Quenched free energy of a disordered Widom–Rowlinson chain

Two species share an infinite chain, one particle to a site, and unlike ones may not be neighbours. A step adds a site, with weight u or v for a particle of the first or second species, or w if it is empty. Steps are independently of type A with (u, w) = (2, 1) or B with (u, w) = (1, 2), equally likely, and v = 1 throughout. Bound γ = lim ⟨ln Z⟩/N = −βf per step.

Bounds are rounded outwards (lower ones down, upper ones up), and the gaps between them come from the printed numbers.

The state is the last site: empty, first or second species. From the old state (row) to the new (column), the transfer matrices are A = [1 2 1; 1 2 0; 1 0 1] and B = [2 1 1; 2 1 0; 2 0 1].

By Jensen, averaging Z itself bounds γ from above: (1/2)A + (1/2)B = [3 3 2; 3 3 0; 3 0 2]/2 has the characteristic polynomial 4λ³ − 16λ² + 6λ + 9 and top eigenvalue 3.3523, so γ ≤ 1.2097. Multiplying each type's matrix by some c > 0 only adds ⟨ln c⟩ to γ, but can improve this annealed bound (Morita). Annealing shifts the types' frequencies to 0.470 and 0.530, and c = (9, 8) counters that. It gives [25 26 17; 25 26 0; 25 0 17]/2, with eigenvalue 28.3955, and subtracting (1/2) ln 9 + (1/2) ln 8 leaves γ ≤ 1.2079. Such weights on runs of 2, 3 and 4 steps give 1.207894, 1.2078803 and 1.2078799. From below, ln Z is convex in the entries' logarithms, so each entry may be replaced by its geometric mean: [1.414214 1.414214 1; 1.414214 1.414214 0; 1.414214 0 1] has eigenvalue 3.18805, and γ ≥ 1.1594.

End the product of matrices with the column e = (4, 3, 3), which doesn't change γ. A step M after the k steps W multiplies Z by a weighted mean of the ratios of WMe's components to We's, whatever came earlier. So the mean logarithms of the least and greatest ratio bound γ.
k = 0: Ae = (13, 10, 7): 7/3 to 10/3; Be = (14, 11, 11): 7/2 to 11/3. So (1/2) ln(7/3) + (1/2) ln(7/2) ≤ γ ≤ (1/2) ln(10/3) + (1/2) ln(11/3), or 1.050 ≤ γ ≤ 1.252.
k = 1: AAe = (40, 33, 20): 20/7 to 33/10; ABe = (47, 36, 25): 25/7 to 47/13; BAe = (43, 36, 33): 3 to 36/11; BBe = (50, 39, 39): 39/11 to 25/7. So (1/4) ln(20/7) + (1/4) ln(25/7) + (1/4) ln 3 + (1/4) ln(39/11) ≤ γ ≤ (1/4) ln(33/10) + (1/4) ln(47/13) + (1/4) ln(36/11) + (1/4) ln(25/7), or 1.171 ≤ γ ≤ 1.235.
k = 2: AAAe = (126, 106, 60): 3 to 106/33; AABe = (144, 119, 72): 18/5 to 119/33; ABAe = (148, 115, 76): 76/25 to 115/36; ABBe = (167, 128, 89): 167/47 to 89/25; BAAe = (133, 113, 100): 100/33 to 113/36; BABe = (155, 130, 119): 155/43 to 65/18; BBAe = (155, 122, 119): 119/39 to 122/39; BBBe = (178, 139, 139): 89/25 to 139/39. So 1.191 ≤ γ ≤ 1.215.
k = 3: AAAAe = (398, 338, 186): 31/10 to 169/53; AAABe = (454, 382, 216): 18/5 to 191/53; AABAe = (454, 378, 224): 28/9 to 54/17; AABBe = (512, 423, 256): 423/119 to 32/9; ABAAe = (459, 359, 233): 233/76 to 359/115; ABABe = (534, 415, 274): 137/38 to 83/23; ABBAe = (518, 399, 274): 274/89 to 399/128; ABBBe = (595, 456, 317): 317/89 to 595/167; BAAAe = (418, 358, 312): 78/25 to 358/113; BAABe = (479, 407, 360): 18/5 to 407/113; BABAe = (487, 411, 372): 372/119 to 411/130; BABBe = (551, 462, 423): 231/65 to 551/155; BBAAe = (479, 379, 366): 366/119 to 379/122; BBABe = (559, 440, 429): 429/119 to 220/61; BBBAe = (551, 432, 429): 429/139 to 432/139; BBBBe = (634, 495, 495): 495/139 to 317/89. So 1.2026 ≤ γ ≤ 1.2106.

Gaps are relative to the plain annealed bound's excess over the last row's midpoint, 0.0018.
k | sequences | γ ≥ | γ ≤ | gap | time
3 | 16 | 1.2026 | 1.2106 | 444% | <0.01 s
4 | 32 | 1.2059 | 1.2089 | 167% | <0.01 s
5 | 64 | 1.2072 | 1.2083 | 61% | <0.01 s
6 | 128 | 1.20764 | 1.20800 | 20% | <0.01 s
7 | 256 | 1.20779 | 1.20793 | 7.8% | <0.01 s
8 | 512 | 1.207849 | 1.207895 | 2.6% | <0.01 s
10 | 2,048 | 1.2078759 | 1.2078816 | 0.32% | 0.01 s
12 | 8,192 | 1.20787927 | 1.20787998 | 0.039% | 0.05 s

The periodic chain AB = [8 3 2; 6 3 1; 4 1 2] grows at 1.2150 per step, above γ. Long pure stretches, with eigenvalues 3.1701 and (3 + √17)/2, give 1.2120, above γ.